¹³⁶Xe in the g7/2–d5/2–d3/2–h11/2–s1/2 shell model with a Gaussian force, spin 0

¹³⁶Xe is modelled as four protons outside an inert ¹³²Sn core, in the finite basis of the orbits 0g7/2, 1d5/2, 1d3/2, 0h11/2 and 2s1/2 at ε = 0, 1, 2.4, 2.8 and 3 MeV. They interact only through the force v exp(−r₁₂²/(0.8 b)²), for oscillator orbitals of length b, with v = −32 MeV in spin singlets and −8 MeV in triplets. Bound E, the lowest of the 69 levels with spin I = 0 and either parity.

Bounds are rounded outwards (lower ones down, upper ones up). Gaps come from the printed numbers.

Some diagonal elements of the interaction V, in MeV:
g7/2–g7/2, J = 0, 2, 4, 6: −1.23, −0.50, −0.26, −0.16
g7/2–d5/2, J = 1…6: −0.21, −0.19, −0.11, −0.19, −0.10, −0.53
g7/2–d3/2, J = 2…5: −0.60, −0.15, −0.21, −0.12
d5/2–d5/2, J = 0, 2, 4: −1.12, −0.42, −0.24
d5/2–d3/2, J = 1…4: −0.17, −0.28, −0.08, −0.71
d3/2–d3/2, J = 0, 2: −0.80, −0.26
Between J = 0 pairs in g7/2, d5/2, d3/2, h11/2, s1/2, V ≈ [−1.23, −0.40, −0.38, −0.85, −0.19; −0.40, −1.12, −0.78, −0.54, −0.40; −0.38, −0.78, −0.80, −0.39, −0.33; −0.85, −0.54, −0.39, −1.29, −0.24; −0.19, −0.40, −0.33, −0.24, −1.03].

Average over all determinants of (g7/2)⁴. Pair counts times means of the unrounded V are 6·(−0.292) for g7/2–g7/2. With Σε = 0, this centroid, taken without regard to spin, is −1.75.

H is the sum over 6 pairs of V + (ε₁ + ε₂)/3, whose lowest eigenvalues are at least −2.124 (J = 0⁺), −0.840 (J = 2⁺), −0.526 (J = 0⁺) and −0.410 (J = 4⁺). So E ≥ 6·(−2.124) ≥ −12.75. By Yang's bound one pair state holds at most 4·30/(2·32) = 15/8 pairs, so filling the multiplets gives E ≥ (15/8)·(−2.124) + (33/8)·(−0.840) ≥ −7.45.

Minimizing ⟨H⟩ over two-body density matrices that obey necessary conditions gives a lower bound. Coupled to good angular momentum, the matrix has 160 entries, with ⟨I²⟩ = 0. D, Q and G require ⟨O†O⟩ ≥ 0 for O = aa, a†a† and a†a, and T1 and T2 require ⟨O†O + OO†⟩ ≥ 0 for a†a†a† and a†a†a, in blocks labelled by the rank and parity of O. Where a row's optimum clearly violates a block not yet imposed, one is named.
conditions | blocks, largest size | E ≥ | gap | violated eigenvalue | time
D | 17, 9 | −9.3560 | 314% | G(1⁺): −0.33 | 40 ms
DQ | 34, 9 | −9.3560 | 314% | G(1⁺): −0.33 | 0.1 s
DG | 37, 14 | −3.6333 | 2.6% | T2(3/2⁺): −0.014 | 0.2 s
DQG | 54, 14 | −3.6333 | 2.6% | T2(3/2⁺): −0.014 | 0.3 s
+T1 | 81, 37 | −3.6333 | 2.6% | T2(3/2⁺): −0.014 | 2 s
+T2 | 112, 118 | −3.5911 | 0.28% | – | 30 s
From above, seniority 0 (14 states, 10 ms) gives −3.5768 and diagonalization in the better parity sector (1,504 states, 40 ms) gives −3.5860. So −3.5911 ≤ E ≤ −3.5860 MeV, with the lower bound from the +T2 row, whose own certificate isn't printed. Gaps to that upper bound are shares of 1.8360 MeV, the trial state's gain below the centroid.

In the trial state, the DQG certificate's squares make up its gap of 0.0473 MeV (D 69%, G 31%). Of its 20 G blocks, these matter most. Listed, from unrounded values, are the lowest eigenvalue at the DQ optimum, the MeV lost if the block is dropped, its squares' value in the trial state, and the main transitions in its leading square (where that is well determined).
block | eigenvalue | loss | value | transitions
(1⁺) | −0.33 | 0.44 | 0.002 | –
(5⁺) | −0.29 | 0.14 | 0.002 | 96% h11/2→h11/2
(3⁺) | −0.29 | 0.047 | 0.002 | 33% g7/2→g7/2, 28% h11/2→h11/2, 12% d3/2→g7/2
(2⁻) | −0.18 | 0.043 | 0.002 | 97% h11/2→g7/2
(2⁺) | −0.29 | 0.027 | 0.005 | 42% d3/2→g7/2, 31% d5/2→g7/2, 8% s1/2→d5/2
(4⁻) | −0.09 | 0.0061 | <0.001 | 34% h11/2→g7/2, 33% h11/2→d3/2, 22% d3/2→h11/2
(4⁺) | −0.29 | 0.0057 | 0.001 | 45% s1/2→g7/2, 24% d3/2→d5/2, 18% d5/2→g7/2

The orbits' occupations (uncertified), and the number of pairs in the fullest J = 0 state:
optimum | g7/2 | d5/2 | d3/2 | h11/2 | s1/2 | pairs
DQ | 1.88 | 0.88 | 0.36 | 0.76 | 0.13 | 4.54
DQG | 3.47 | 0.33 | 0.06 | 0.12 | 0.02 | 1.59
+T1 | 3.47 | 0.33 | 0.06 | 0.12 | 0.02 | 1.59
+T2 | 3.52 | 0.29 | 0.06 | 0.12 | 0.01 | 1.60
seniority 0 | 3.53 | 0.28 | 0.05 | 0.12 | 0.01 | 1.61
diagonalization | 3.52 | 0.29 | 0.05 | 0.12 | 0.01 | 1.60

With ⟨H⟩ ≤ −3.58 added, the last rung proves that the lowest state has, on average, 3.37 to 3.65 nucleons in g7/2, 0.19 to 0.42 in d5/2, 0.02 to 0.10 in d3/2, 0.08 to 0.17 in h11/2 and 0.00 to 0.04 in s1/2. So g7/2 holds at least 0.35 fewer than the 4 of simple filling.